Error bounds on the number of promoted electrons in NaO

NaO has a bond of 2.05 Å, with z pointing from Na to O. Ĥ is the Coulomb Hamiltonian of 7 electrons (12 more are frozen) in 9 orbitals: 5σ² 6σ² 2π³ of Hartree–Fock (ROHF) in cc-pVTZ, and the 5 virtual combinations with the largest summed exchange integrals with them. Its rounded integrals define a finite-basis problem, not the continuum one. Energies are in mEh, with totals counted from E(ROHF) = −236.695 Eh. The spin-averaged Fock levels are 5σ −1045 (94% on O), 6σ −349 (98% on O), 2π −337/−70, 3π 4397/4466, 7σ 4437 and 1δ 4492/4511. Percentages are uncertified weights of orbitals on atoms and, below, of vectors in excitations i → a of the ROHF determinant (only the largest are listed).

ψ is the lowest of 1512 ²B₂ states (in C₂v), and A is the number of promoted electrons, the total occupation of the orbitals that ROHF leaves empty. Operators are projected on these states. Enclose ⟨A⟩ in ψ from the means E, a and standard deviations σ, Δ of Ĥ, A in trial states φ: Ritz vectors in the Hartree–Fock determinant's Krylov spaces. A sharp floor under the second level may be used. Bounds are rounded outwards. Widths are taken from the printed bounds; other table entries, intermediate steps and diagnostics use unrounded values.

As an exception, ratios quoted in the text come from the printed numbers. Bounds on sin θ are rounded up, and the worst-case cos θ down.

The one-electron matrix of A has the rounded eigenvalues 0 (×4), 1 (×5). Filling the unrounded ones from either end with 4 up spins and 3 down spins gives A₋ = 0 ≤ A ≤ A₊ = 7. The determinant is an eigenstate of A, with Δ = 0, and its σ² = 623² is 18% 6σ 2π → 3π 7σ, 18% 6σ 2π → 3π 1δ and 13% 2π² → 1δ². The second ²B₂ level (85% 2π → 3π), rounded down, is β = 3923. A verified Cholesky factorization of Ĥ − β plus a rank-one term proves that only ψ lies below it (this step needs the whole matrix, and is not timed below).

Write ψ = φ cos θ + χ sin θ, with χ ⊥ φ. Any admixture of levels above β adds to the spread of φ's energy, so (Temple, Eckart) tan θ ≤ σ/(β − E), which for Krylov 2 is 121.9/(3923 + 45.6): at worst, sin θ = 0.0307 and cos θ = 0.99952. If B ⪰ 0 has mean b in φ, Cauchy–Schwarz gives ⟨B⟩ ≥ ⟨ψ|B|φ⟩²/b ≥ (b cos θ − Δ sin θ)²/b for a positive bracket (Weinhold). Here a = 0.010 and Δ = 0.1360. For B = A the bracket is 0.010×0.99952 − 0.1360×0.0307 = 0.006, so ⟨A⟩ ≥ 0.006²/0.010 ≈ 0.003. For B = 7 − A the bracket is 6.990×0.99952 − 0.1360×0.0307 = 6.982, so ⟨A⟩ ≤ 7 − 6.982²/6.990 ≈ 0.03.

The same steps for each trial state, with the milliseconds taken to find it, give:
φ | dimension | ms | E | σ | a | Δ | sin θ ≤ | lower | upper
ROHF | 1 | <0.1 | 0.0 | 623 | 0.000 | 0 | 0.157 | A₋ | 0.18
Krylov 2 | 2 | 4 | −45.6 | 122 | 0.010 | 0.136 | 0.0307 | 0.003 | 0.025
Krylov 4 | 4 | 8 | −47.9 | 15.1 | 0.0102 | 0.134 | 0.00382 | 0.0091 | 0.0113
Krylov 6 | 6 | 12 | −47.9 | 2.25 | 0.01015 | 0.134 | 0.000566 | 0.01000 | 0.01031
Krylov 8 | 8 | 16 | −47.9 | 0.546 | 0.010153 | 0.134 | 0.000138 | 0.010116 | 0.010191
Krylov 12 | 12 | 25 | −47.9 | 0.0143 | 0.0101539 | 0.134 | 3.60×10⁻⁶ | 0.0101528 | 0.0101549

The width at Krylov 12 is 0.021% of 0.0102, the distance from ROHF's 0 to the uncertified true 0.0102.

Diagonalization (uncertified) gives E₀ = −47.94 and ⟨A⟩ = 0.0101538, and locates the slack. For some of the trial states, the table compares the bound on sin θ that an exact E₀ would allow with the true value, and then shows what the error χ is made of and how much it changes ⟨A⟩:
φ | E − E₀ | Eckart's √((E − E₀)/(β − E₀)) | true sin θ | χ | unsigned cosine of χ and (A − a)φ | linear term, sin 2θ ⟨χ, Aφ⟩ | ⟨A⟩ − a
Krylov 2 | 2.3 | 0.025 | 0.020 | 57% doubles | 0.013 | −7.1×10⁻⁵ | 0.00039
Krylov 4 | 0.018 | 0.0022 | 0.0013 | 51% doubles | 0.042 | −1.5×10⁻⁵ | −1.1×10⁻⁵
Krylov 6 | 0.00051 | 0.00036 | 0.00028 | 50% doubles | 0.029 | 2.2×10⁻⁶ | 2.3×10⁻⁶
Krylov 8 | 2.9×10⁻⁵ | 8.6×10⁻⁵ | 6.4×10⁻⁵ | 56% doubles | 0.023 | 3.9×10⁻⁷ | 4.0×10⁻⁷

At Krylov 4, the bound on sin θ is 2.9 times the truth: it allows for an error only 3970 above E₀, while the root-mean-square excitation is 11400.

With Krylov 12's sin θ ≤ 3.60×10⁻⁶, other observables are bounded too:
observable | range | ROHF | a | Δ | lower | upper
dipole moment μ_z, Σqz over all charges q, about the centre of nuclear charge (in D) | [−18.1, −0.2] | −8.6228 | −8.626078 | 2.54 | −8.626097 | −8.626060
spatial extent, Σr² over the 7 active electrons, about the centre of nuclear charge (in a₀²) | [32, 62.1] | 50.8126 | 50.800960 | 3.98 | 50.800930 | 50.800989

Varying Na–O, with new orbitals, Krylov 12 gives:
Na–O | β − E | σ | sin θ ≤ | range | a | Δ | lower | upper
1.80 Å | 4010 | 0.0128 | 3.20×10⁻⁶ | [0, 7] | 0.0101450 | 0.134 | 0.0101441 | 0.0101459
2.05 Å | 3971 | 0.0143 | 3.60×10⁻⁶ | [0, 7] | 0.0101539 | 0.134 | 0.0101528 | 0.0101549
2.40 Å | 3936 | 0.0146 | 3.72×10⁻⁶ | [0, 7] | 0.0100764 | 0.133 | 0.0100753 | 0.0100774
2.80 Å | 3900 | 0.0144 | 3.70×10⁻⁶ | [0, 7] | 0.0099800 | 0.132 | 0.0099790 | 0.0099810
3.30 Å | 3903 | 0.0137 | 3.51×10⁻⁶ | [0, 7] | 0.0098959 | 0.132 | 0.0098950 | 0.0098969

So ⟨A⟩ is higher at 2.05 Å than at any other value shown.